A one-dimensional mixture of two Bose gases and two Fermi gases with contact repulsion

Spinless particles fill an infinite line, with ħ = 1, total density 1 and pair potentials λc δ(x − x′). We bound the ground-state energy per particle, E, at λ = 0.02, 0.2, 0.5 and 5.

Species | Density | Mass | c with A | c with B | c with C | c with D
A (boson) | 0.2 | 1 | 4 | 1 | 2 | 0
B (boson) | 0.3 | 0.5 | 1 | 5 | 4 | 0
C (fermion) | 0.1 | 2 | 2 | 4 | – | 2
D (fermion) | 0.4 | 4 | 0 | 0 | 2 | –

Bounds on E and e(γ) are rounded outwards (lower ones down, upper ones up). Gaps come from the printed numbers.

A Lieb–Liniger gas of density n, inverse mass μ and coupling g has the energy density μn³e(γ)/2, with γ = g/(μn). Here e rises from γ at weak coupling to π²/3, and is enclosed from its integral equation, at the unrounded γ. The lowest state of any symmetry is bosonic, so this is a lower bound for any set of species that share μ and g. Split H into such pieces, where the μ's of those that hold a species add to at most its 1/mass, and the g's of those that hold a pair to at most its λc. The pieces' energies add to a lower bound. Like fermions never meet, so their coupling counts as ∞.

λ | Piece | n | μ | g | γ | e(γ) ≥ | Energy
0.02 | ABC | 0.6 | 0.15 | 0.02 | 0.222 | 0.18094 | 0.002931
0.02 | AC | 0.3 | 0.065 | 0.02 | 1.03 | 0.65163 | 0.000572
0.02 | BC | 0.4 | 0.28 | 0.06 | 0.536 | 0.38769 | 0.003474
0.02 | CD | 0.5 | 0.005 | 0.04 | 16.0 | 2.6084 | 0.000815
0.02 | A | 0.2 | 0.785 | 0.04 | 0.255 | 0.20438 | 0.000642
0.02 | B | 0.3 | 1.57 | 0.02 | 0.0425 | 0.038866 | 0.000824
0.02 | D | 0.4 | 0.245 | ∞ | ∞ | 3.2898 | 0.025792
So E ≥ 0.03505.
0.2 | ABC | 0.6 | 0.27 | 0.2 | 1.23 | 0.7489 | 0.02184
0.2 | AC | 0.3 | 0.0018 | 0.0045 | 8.33 | 2.177 | 0.00005
0.2 | BC | 0.4 | 0.17 | 0.21 | 3.09 | 1.374 | 0.00747
0.2 | CD | 0.5 | 0.0579 | 0.4 | 13.8 | 2.523 | 0.00913
0.2 | A | 0.2 | 0.7282 | 0.5955 | 4.09 | 1.602 | 0.00467
0.2 | B | 0.3 | 1.56 | 0.59 | 1.26 | 0.7605 | 0.01602
0.2 | C | 0.1 | 0.0003 | ∞ | ∞ | 3.289 | 5×10⁻⁷
0.2 | D | 0.4 | 0.1921 | ∞ | ∞ | 3.289 | 0.02022
So E ≥ 0.0794. Unused coupling: AC 0.1955, BC 0.39.
0.5 | ABC | 0.6 | 0.36 | 0.5 | 2.31 | 1.154 | 0.0449
0.5 | BC | 0.4 | 0.031 | 0.082 | 6.61 | 1.997 | 0.0020
0.5 | CD | 0.5 | 0.109 | 1 | 18.3 | 2.681 | 0.0183
0.5 | A | 0.2 | 0.64 | 1.5 | 11.7 | 2.419 | 0.0062
0.5 | B | 0.3 | 1.609 | 1.918 | 3.97 | 1.578 | 0.0343
0.5 | D | 0.4 | 0.141 | ∞ | ∞ | 3.289 | 0.0148
So E ≥ 0.120. Unused coupling: AC 0.5, BC 1.418.
5 | ABC | 0.6 | 0.41 | 2.6 | 10.6 | 2.349 | 0.1040
5 | AB | 0.5 | 0.59 | 2.4 | 8.14 | 2.159 | 0.0796
5 | CD | 0.5 | 0.09 | 10 | 222 | 3.231 | 0.0182
5 | B | 0.3 | 1 | 20 | 66.7 | 3.101 | 0.0419
5 | D | 0.4 | 0.16 | ∞ | ∞ | 3.289 | 0.0168
So E ≥ 0.260. Unused coupling: AA 15, AC 7.4, BC 17.4.

From above, a group of species shares one Lieb–Liniger wavefunction, with μ averaged over its particles and g over its pairs. Groups that overlap are independent, and add the mean field λc n n′ for each two of their species. Separate domains divide the line; n is then the density inside one, and its energy is weighted by its share.

λ | Group | Domain (share) | n | μ | g | γ | e(γ) ≤ | Energy
0.02 | A | 1 (1) | 0.2 | 1 | 0.08 | 0.400 | 0.3030 | 0.001212
0.02 | B | 1 (1) | 0.3 | 2 | 0.1 | 0.167 | 0.1396 | 0.003769
0.02 | C | 1 (1) | 0.1 | 0.5 | ∞ | ∞ | 3.290 | 0.000823
0.02 | D | 1 (1) | 0.4 | 0.25 | ∞ | ∞ | 3.290 | 0.026320
Mean field adds 0.006000, so E ≤ 0.03813.
0.2 | A | 1 (1) | 0.2 | 1 | 0.8 | 4.00 | 1.585 | 0.00634
0.2 | B | 1 (1) | 0.3 | 2 | 1 | 1.67 | 0.9284 | 0.02507
0.2 | C | 1 (1) | 0.1 | 0.5 | ∞ | ∞ | 3.290 | 0.00082
0.2 | D | 1 (1) | 0.4 | 0.25 | ∞ | ∞ | 3.290 | 0.02632
Mean field adds 0.06000, so E ≤ 0.1186.
0.5 | A | 1 (0.82) | 10/41 | 1 | 2 | 8.20 | 2.166 | 0.0129
0.5 | B | 1 (0.82) | 15/41 | 2 | 2.5 | 3.42 | 1.456 | 0.0585
0.5 | D | 1 (0.82) | 20/41 | 0.25 | ∞ | ∞ | 3.290 | 0.0391
0.5 | C | 2 (0.18) | 5/9 | 0.5 | ∞ | ∞ | 3.290 | 0.0254
Mean field adds 0.0366, so E ≤ 0.173.
5 | AB | 1 (0.87) | 50/87 | 1.6 | 14.6 | 15.9 | 2.605 | 0.3442
5 | D | 1 (0.87) | 40/87 | 0.25 | ∞ | ∞ | 3.290 | 0.0348
5 | C | 2 (0.13) | 10/13 | 0.5 | ∞ | ∞ | 3.290 | 0.0487
So E ≤ 0.428.

Method | λ = 0.02 | λ = 0.2 | λ = 0.5 | λ = 5
E ≥, pieces of one species (0.04 s per λ) | 0.03212 | 0.0585 | 0.080 | 0.120
E ≥, pieces of up to two species (0.1 s) | 0.03493 | 0.0774 | 0.116 | 0.249
E ≥, pieces of up to three species (0.08 s) | 0.03505 | 0.0794 | 0.120 | 0.260
E ≥, pieces of up to four species (0.09 s) | 0.03505 | 0.0794 | 0.120 | 0.260
E ≤, all independent | 0.03813 | 0.1186 | 0.231 | 1.621
E ≤, one group | 1.56269 | 1.5627 | 1.563 | 1.563
E ≤, all apart | 0.14692 | 0.3772 | 0.569 | 1.088
E ≤, best grouping | 0.03813 | 0.1186 | 0.173 | 0.428
best gap/upper bound | 8.1% | 33% | 31% | 39%